The saturation field of the spin-(½, 1, ½) Heisenberg chain of linked triangles

Each cell n ∈ ℤ has spins aₙ, bₙ and cₙ of lengths ½, 1 and ½ (ħ = 1), and

H = H₀ − h Sᶻ_total, with H₀ = Σₙ [aₙ·bₙ + bₙ·cₙ + aₙ·cₙ − cₙ·aₙ₊₁].

Bracket h_sat, the least h at which the polarized state is a ground state.

Upper bounds are rounded up.

The polarized state has ⟨H₀⟩ = 2 × 1/2 + 1/4 − 1/4 = 1 per cell. A magnon (one spin lowered by a step) of momentum k costs an eigenvalue of h + T, where the Hermitian matrix T has

T_aa = −1, T_bb = −1, T_cc = −1, T_ab = 0.5√2, T_ac = 0.5 − 0.5 e^(−ik), T_bc = 0.5√2.

With u = cos k, det(h + T) = (h − 2)(h² − h + 0.5u − 0.5). The largest root in h is the same at every k (a flat band). Below it a magnon lowers the energy, so h_sat ≥ h₁ = 2.

For each spin let ν = s − Sᶻ and β = S⁺/√(2s). Then, summing the quadratic form over sites, H = const + β†(h + T)β + V, with

V = Σₙ [ν(aₙ)ν(bₙ) + ν(bₙ)ν(cₙ) + ν(aₙ)ν(cₙ) − ν(cₙ)ν(aₙ₊₁) + (h − 1) ν(bₙ)(ν(bₙ) − 1)/2].

At h = 2, with |A|² = A†A, β†(h + T)β = Σₙ [(1/2) |a⁺ₙ + b⁺ₙ + c⁺ₙ|² + (1/2) |c⁺ₙ − a⁺ₙ₊₁|²]. Magnons attract through ν(cₙ)ν(aₙ₊₁), so h₁ might not suffice.

From above, H is the sum of the translates of

K = a₁·b₁ + b₁·c₁ + a₁·c₁ − c₁·a₂ − h[(1/2) (aᶻ₁ + aᶻ₂) + bᶻ₁ + cᶻ₁],

whose polarized state lies below all its states with 1, 2, 3 and 4 magnons beyond h ≈ 3.485, 1.820, 1.321 and 0.614 respectively (no larger number needs more than the highest of these), so h_sat ≤ 3.485. Adding to K the best terms that cancel between translates gives 2.00001.

So 2 ≤ h_sat ≤ 2.00001, which is within 0.00001 of h₁. The upper bound comes from K with the best terms added, by a separate certificate that is not printed.

With coupling g on cₙ·aₙ₊₁, the cluster a₁…c₂ confirms each h₁ as h_sat to 0.00001:

g | h₁ | reached at
each of −0.25, −0.5, −1.5, −2 and −3 | 2 | every k